Order of two Bloch levels at Γ in a body-centred tetragonal lattice with space group I4₁/amd

A particle in the infinite continuum has H = −∇² + V, with

V = −0.3 C₁
C₁ = cos x cos z − sin y sin z

The coordinates are the phases bᵢ·r of the conventional cell's reciprocal basis, so ∇² = ∂x² + ∂y² + 0.75∂z², with energies in units of ħ²b₁²/2m. Reciprocal vectors G = (h, j, l) have integer entries with h + j + l even, and |G|² = h² + j² + 0.75l².

At Bloch vector k = (0, 0, 0), sector A is even under (x, y, z) → (x, −y + π, z) and (x, y + π, −z), and odd under (−x, y, z). Sector B is even under (−x, y, z), and odd under (x, y + π, −z) and (y + π/2, x + π/2, z + 3π/2). Bound their lowest levels, E_A and E_B, and Δ = E_B − E_A.

Bounds and percentage ranges are rounded outwards (lower limits down, upper ones up). Percentages and bounds on Δ come from the printed numbers.

Term by term V ≥ −(0.3×2) = −0.6, and subdividing the cell proves V ≥ v = −0.425.

Sector A has symmetrized waves of kinetic energy 1.75, 4, 5, …, of which six are needed.

function | kinetic energy t | mean square
f₁ = sin x cos z | 1.75 | 1/4
f₂ = sin 2x | 4 | 1/2
f₃ = sin x sin y sin 2z | 5 | 1/8
f₄ = sin 2x sin y sin z | 5.75 | 1/8
f₅ = sin 2x cos 2z | 7 | 1/4
f₆ = sin 3x cos z | 9.75 | 1/4

C₁f₁ = (1/4) f₂ − (1/2) f₃ + (1/4) f₅
Vf₁ = −0.075 f₂ + 0.15 f₃ − 0.075 f₅
C₁f₂ = (1/2) f₁ − f₄ + (1/2) f₆
Vf₂ = −0.15 f₁ + 0.3 f₄ − 0.15 f₆

So f₁ has energy θ = 1.75, and squared couplings (after normalization) w₂ = 0.075²×2 = 0.01125, w₃ = 0.15²/2 = 0.01125 and w₅ = 0.075² = 0.005625. Orthogonal to f₁ and f₂, H ≥ t + v ≥ 5 − 0.425 = 4.575. So E = 1.7398 is a lower bound if the Schur complement of H − E on f₁ and f₂ is nonnegative. Each other function lowers that by at most the product of its couplings over t + v − E, which leaves 1/4 × [[a, b], [b, c]], with
a = 0.0102 − 0.01125/2.8352 − 0.005625/4.8352 ≥ 0.00506
c = 4.5204 − 0.045/3.5852 − 0.0225/7.5852 ≥ 4.50488
b = −0.15
As a > 0 and ac ≥ b², E_A ≥ 1.7398. From above, f₁ + u f₂ has energy (1.75 − 0.3 u + 8 u²)/(1 + 2 u²), and u = 0.033 gives E_A ≤ 1.7451.

Sector B starts at t = 1.75, 2, 3, …, of which five are needed.

function | t | mean square
g₁ = cos x sin z − sin y cos z | 1.75 | 1/2
g₂ = cos x sin y | 2 | 1/4
g₃ = sin 2z | 3 | 1/2
g₄ = cos 2x sin y cos z + cos x cos 2y sin z | 5.75 | 1/4
g₅ = cos 2x sin 2z − cos 2y sin 2z | 7 | 1/2

C₁g₁ = −g₂ + (1/2) g₃ + (1/4) g₅
Vg₁ = 0.3 g₂ − 0.15 g₃ − 0.075 g₅
C₁g₂ = −(1/2) g₁ + (1/2) g₄
Vg₂ = 0.15 g₁ − 0.15 g₄

Here θ = 1.75, and w₂ = 0.3²/2 = 0.045, w₃ = 0.15² = 0.0225 and w₅ = 0.075² = 0.005625. Keeping g₁ and g₂, with E = 1.608 below 3 − 0.425:
a = 0.142 − 0.0225/0.967 − 0.005625/4.967 ≥ 0.1175
c = 0.196 − 0.01125/3.717 ≥ 0.1929
b = 0.15
As a > 0 and ac ≥ b², E_B ≥ 1.608. From above, g₁ + u g₂ has energy (1.75 + 0.3 u + u²)/(1 + 0.5 u²), and u = −0.81 gives E_B ≤ 1.629.

So far −0.1371 ≤ Δ ≤ −0.1108, which already puts B lower. Now let P project on a sector's n functions of least kinetic energy, listed above or not. Ritz's upper bound ignores the rest. Schur's lower bound keeps the couplings to them, but lowers V to −0.425 among them. Aronszajn's lowers W = V + 0.425 ≥ 0 to WP(PWP)⁻¹PW, and also bounds the second level, which Temple's inequality needs.

sector | n | Ritz (upper) | Schur | Aronszajn | Temple | (upper − best lower)/splitting | time
A | 1 | 1.750 | 1.738 | 1.739 | 1.734 | 8.7% | 5 ms
A | 3 | 1.7416 | 1.7403 | 1.7403 | 1.7390 | 1.0% | 4 ms
A | 7 | 1.7404819 | 1.7404746 | 1.7404746 | 1.7404554 | 0.0058% | 5 ms
A | 16 | 1.74047507 | 1.74047497 | 1.74047497 | 1.74047455 | 7.9×10⁻⁵% | 6 ms
B | 1 | 1.75 | 1.42 | 1.49 | 1.23 | 206% | 5 ms
B | 3 | 1.6165 | 1.6141 | 1.6141 | 1.5967 | 1.9% | 5 ms
B | 7 | 1.6142757 | 1.6142743 | 1.6142743 | 1.6142517 | 0.0011% | 5 ms

Hence −0.12620077 ≤ Δ ≤ −0.12619927, and B is lower. Among all the levels at this k (uncertified), E_A is shared by bands 6 and 7 and E_B is band 2.

First-order perturbation theory gives Δ = 0, missing the splitting. Second order gives 1.75 − 0.01125/2.25 − 0.01125/3.25 − 0.005625/5.25 ≈ 1.74046703 for A, which is provably too low, by 0.0062% to 0.0064% of |Δ|. For B it gives 1.75 − 0.045/0.25 − 0.0225/1.25 − 0.005625/5.25 ≈ 1.55092857, which is provably too low, by about 50% of |Δ|.

Against E_A ≈ 1.740474979 (from a more precise calculation), at n = 7 the Ritz value, 1.740481806, is 0.000006827 too high and the Schur bound, 1.740474628, is 0.000000351 too low. The omitted part of the state has mean kinetic energy 10 and mean potential −0.01 (uncertified), where the bound assumes −0.425. Giving every omitted function the least of their kinetic energies, 8, makes the Schur bound 1.740471617, which multiplies its error by 9.6. Using the floor −0.6 instead makes the Schur bound 1.740474470, which multiplies its error by 1.5.